The hyperfine ground state of a trapped electron with 80 nuclei

A spin 1/2, S₁, has H = Σ A S₁·I (model values, MHz) with 6 × ¹⁹F (I = 1/2, A = 60), 6 × ³⁹K (I = 3/2, A = 50), 8 × ³⁵Cl (I = 3/2, A = 20), 12 × ²³Na (I = 3/2, A = 12), 24 × ³⁵Cl (I = 3/2, A = 6) and 24 × ¹⁹F (I = 1/2, A = 3). Bound the lowest energy E₀.

Bounds are rounded outwards (lower ones down, upper ones up), term by term in the sums for δ. Errors come from the printed bounds.

E₀ is at least the sum of the minima of H's parts, and for spins a ≤ b a dot product lies between −a(b+1) and ab. Nucleus by nucleus, E₀ ≥ −6×60×(1/2)×(1/2 + 1) − 6×50×(1/2)×(3/2 + 1) − 8×20×(1/2)×(3/2 + 1) − 12×12×(1/2)×(3/2 + 1) − 24×6×(1/2)×(3/2 + 1) − 24×3×(1/2)×(1/2 + 1) = −1259.

Call the groups' total spins S₂ to S₇. A star of bonds has no sign problem, so by Perron–Frobenius the ground state has each at its largest size, K = 6×1/2 = 3 for S₂, 6×3/2 = 9 for S₃, 8×3/2 = 12 for S₄, 12×3/2 = 18 for S₅, 24×3/2 = 36 for S₆ and 24×1/2 = 12 for S₇. Lieb–Mattis gives its total spin, S = |3 + 9 + 12 + 18 + 36 + 12 − 1/2| = 179/2. The collinear state gives E₀ ≤ −(1/2)×(60×3 + 50×9 + 20×12 + 12×18 + 6×36 + 3×12) = −669, and group by group E₀ ≥ −60×(1/2)×(3 + 1) − 50×(1/2)×(9 + 1) − 20×(1/2)×(12 + 1) − 12×(1/2)×(18 + 1) − 6×(1/2)×(36 + 1) − 3×(1/2)×(12 + 1) = −744.5.

Slice the couplings into nested layers, each with one coupling to a sum of spins S(…):
  10 S₁·S₂ ≥ −10×(1/2)×(3 + 1) = −20
  30 S₁·S(2,3) ≥ −30×(1/2)×(12 + 1) = −195
  8 S₁·S(2,3,4) ≥ −8×(1/2)×(24 + 1) = −100
  6 S₁·S(2,3,4,5) ≥ −6×(1/2)×(42 + 1) = −129
  3 S₁·S(2…6) ≥ −3×(1/2)×(78 + 1) = −118.5
  3 S₁·S(2…7) ≥ −3×(1/2)×(90 + 1) = −136.5
So E₀ ≥ −699.

For spin 1/2 and A > 0 the ground state has every group up and the central spin down, mixed with single flip-flops. Its energy is −ΣAK/2 − δ, where the secular equation reads δ = Σ A²K/(2ΣAK + 2δ − A). Here 2ΣAK = 2676 and A²K = 60²×3 = 10800, 50²×9 = 22500, 20²×12 = 4800, 12²×18 = 2592, 6²×36 = 1296, 3²×12 = 108. The right side falls with δ, so upper and lower bounds alternate, starting from half the largest A:
  δ ≤ 30 gives δ ≥ 10800/2676 + 22500/2686 + 4800/2716 + 2592/2724 + 1296/2730 + 108/2733 ≥ 4.03 + 8.37 + 1.76 + 0.95 + 0.47 + 0.03 = 15.61
  δ ≥ 15.61 gives δ ≤ 10800/2647.22 + 22500/2657.22 + 4800/2687.22 + 2592/2695.22 + 1296/2701.22 + 108/2704.22 ≤ 4.08 + 8.47 + 1.79 + 0.97 + 0.48 + 0.04 = 15.83
  δ ≤ 15.83 gives δ ≥ 10800/2647.66 + 22500/2657.66 + 4800/2687.66 + 2592/2695.66 + 1296/2701.66 + 108/2704.66 ≥ 4.079 + 8.466 + 1.785 + 0.961 + 0.479 + 0.039 = 15.809
  δ ≥ 15.809 gives δ ≤ 10800/2647.618 + 22500/2657.618 + 4800/2687.618 + 2592/2695.618 + 1296/2701.618 + 108/2704.618 ≤ 4.08 + 8.467 + 1.786 + 0.962 + 0.48 + 0.04 = 15.815
So E₀ ≥ −(2676/4 + 15.815) = −684.815, and E₀ ≤ −684.809.

From above, couple spins of sizes a and b to c (a ⊗ b → c), step by step. In a coupled state Sᵢ acts as gᵢS(X) (projection theorem), with g = 1 at first. Joining X to Y adds the energy G times the product S(X)·S(Y), where G = Σ A gᵢgⱼ over the bonds between them:
  Align S(2,3,4,5) to 42: g = 1/14 for spin 3, 3/14 for spin 9, 2/7 for spin 12 and 3/7 for spin 18.
  Align S(6,7) to 48: g = 1/4 for spin 12 and 3/4 for spin 36.
  S₁ with S(2,3,4,5), 1/2 ⊗ 42 → 83/2: product (1763.75 − 0.75 − 1806)/2 = −21.5, G = 60×(1/14) + 50×(3/14) + 20×(2/7) + 12×(3/7) = 181/7, energy −7783/14; g scales by (0.75 − 21.5)/1763.75 = −1/85 and 86/85.
  S(1…5) with S(6,7), 83/2 ⊗ 48 → 179/2: product (8099.75 − 1763.75 − 2352)/2 = 1992, G = 6×(−1/85)×(3/4) + 3×(−1/85)×(1/4) = −21/340, energy −10458/85.
So E₀ ≤ −7783/14 − 10458/85 < −678.96, with S = 179/2.

Diagonalizing 7 states certifies −684.8125 ≤ E₀ ≤ −684.8124 MHz. Measured from the upper end, and relative to the 15.8124 that it gains below the collinear state, the errors are 3631% for nuclei, 377% for groups, 90% for layers, 0.016% for δ's lower bound on E₀ and 37% for the coupled state. At total Sᶻ = 179/2, ⟨Sᶻ⟩ ≈ −0.488 for S₁, 2.997 for S₂, 8.994 for S₃, 11.999 for S₄, 17.999 for S₅, 36.000 for S₆ and 12.000 for S₇, which add up to it apart from rounding.